Eight bosons on Haldane's sphere at 2l = 7 with Coulomb repulsion

N = 8 bosons share the 8 orbitals of one Landau level on a sphere, a finite shell with l = 7/2. That is one flux quantum above the value 2l = N − 2 of the Moore–Read ν = 1 state. With n_m the number of pairs of angular momentum 2l − m (m even), and Haldane's pseudopotentials V_m as coefficients,
H = 1.0012 n₀ + 0.4028 n₂ + 0.3187 n₄ + 0.29 n₆.
These are the rounded values for 1/r (in units of e²/εℓ) in the n = 0 Landau level, with r the chord in magnetic lengths ℓ and radius √(7/2). There is no neutralizing background. Bound the ground-state energy E.

Bounds are rounded outwards (lower ones down, upper ones up), and the certificate's constant down. Gaps come from the printed numbers, and the shares of the excess are rounded to sum to 100%.

The 4 numbers n_m ≥ 0 sum to 28. Spread evenly over the pair states they give 17.54, the mean energy of all 6,435 states. The occupations 20040002 of the L_z orbitals give E ≤ 14.45. An unrestricted condensate (80 ms) gives E ≤ 15.34. The best vector in 289 occupation states (20 ms) gives E ≤ 13.09. Gaps to the best upper bound are given as shares of the 4.45 gained below that mean.

Minimizing ⟨H⟩ over mean n_m, under conditions that every state obeys, bounds E from below. The rank-k density multipole has the square G_k = 8 + 2 Σ R_k(m) n_m ≥ 0, where the 6j symbol in R_k(m) = 8(−1)^m{7/2 7/2 7−m; 7/2 7/2 k} makes it a polynomial in x = (7 − m)(8 − m)/31.5 − 1: R₁ = x, R₂ = (63 x² + 2 x − 21)/40.
With G₁ alone, the minimum 10.88 has n₂ = 70/3 and n₄ = 14/3, where R₁ ≈ −0.048, −0.619 and G₁ = 0. Dually, with rounded multipliers, every V_m ≥ 0.4098 + 0.1472 R₁, and Σ R_k n_m ≥ −4, so E ≥ 28·0.4098 − 4·0.1472 ≥ 10.88.
With G₁ and G₂ alone, the minimum 12.41 has n₀ ≈ 2.99, n₂ = 250/13 and n₆ = 52/9, where R₂ ≈ 0.467, −0.524, 0.810 and G₁ = G₂ = 0. Dually, again with rounded multipliers, every V_m ≥ 0.5406 + 0.4592 R₁ + 0.2215 R₂, so E ≥ 28·0.5406 − 4·0.6807 ≥ 12.41.
Each row gives the bound, and the multipole that its minimum violates most, both from unrounded n_m.
conditions | E ≥ | gap | worst multipole | time
G_k, k ≤ 1 | 10.88 | 50% | G₂ = −16 | <1 ms
G_k, k ≤ 2 | 12.41 | 15% | all ≥ 0 | <1 ms
Onsager's choice, subtracting the potential's own multipole expansion, gives 11.66 (gap 32%).

A rounded certificate for the full linear program subtracts
0.23 G₁ + 0.111 G₂
from H, leaving the constant −2.7280 and pair energies ≥ 0.5398. So E ≥ 28·0.5398 − 2.7280 ≥ 12.38. The best trial state's excess of 0.71 over that sits, by unrounded values, in G₂ (42%), n₄ (42%) and G₁ (13%), with the other 3% in smaller terms. The unrounded certificate, which isn't printed, proves the stronger 12.41.

In all, 12.41 ≤ E ≤ 13.09, with the lower bound from the unrounded certificate.

The mean n_m at each optimum, and the structure factor from all the unrounded n_m (uncertified):
m | x | spread evenly | linear program | best trial
0 | 0.78 | 11.67 | 2.99 | 4.42
2 | −0.05 | 8.56 | 19.23 | 14.73
4 | −0.62 | 5.44 | 0 | 5.48
6 | −0.94 | 2.33 | 5.78 | 3.37
G_k/8 for k = 1, …, 7, linear program: 0, 0, 0.20, 3.72, 2.69, 1.11, 2.20.
Best trial: 0.05, 0.33, 1.22, 2.43, 2.30, 1.88, 2.01.

Adding ⟨H⟩ ≤ 13.09 and extremizing each quantity proves that every ground state has 2.99 ≤ ⟨n₀⟩ ≤ 4.63, 12.03 ≤ ⟨n₂⟩ ≤ 19.24, 9.46 ≤ ⟨G₄⟩ ≤ 29.80 and G₁ ≤ 2.94. As L(L + 1) = 15.75 G₁, its angular momentum is L ≤ 6, out of a possible 28.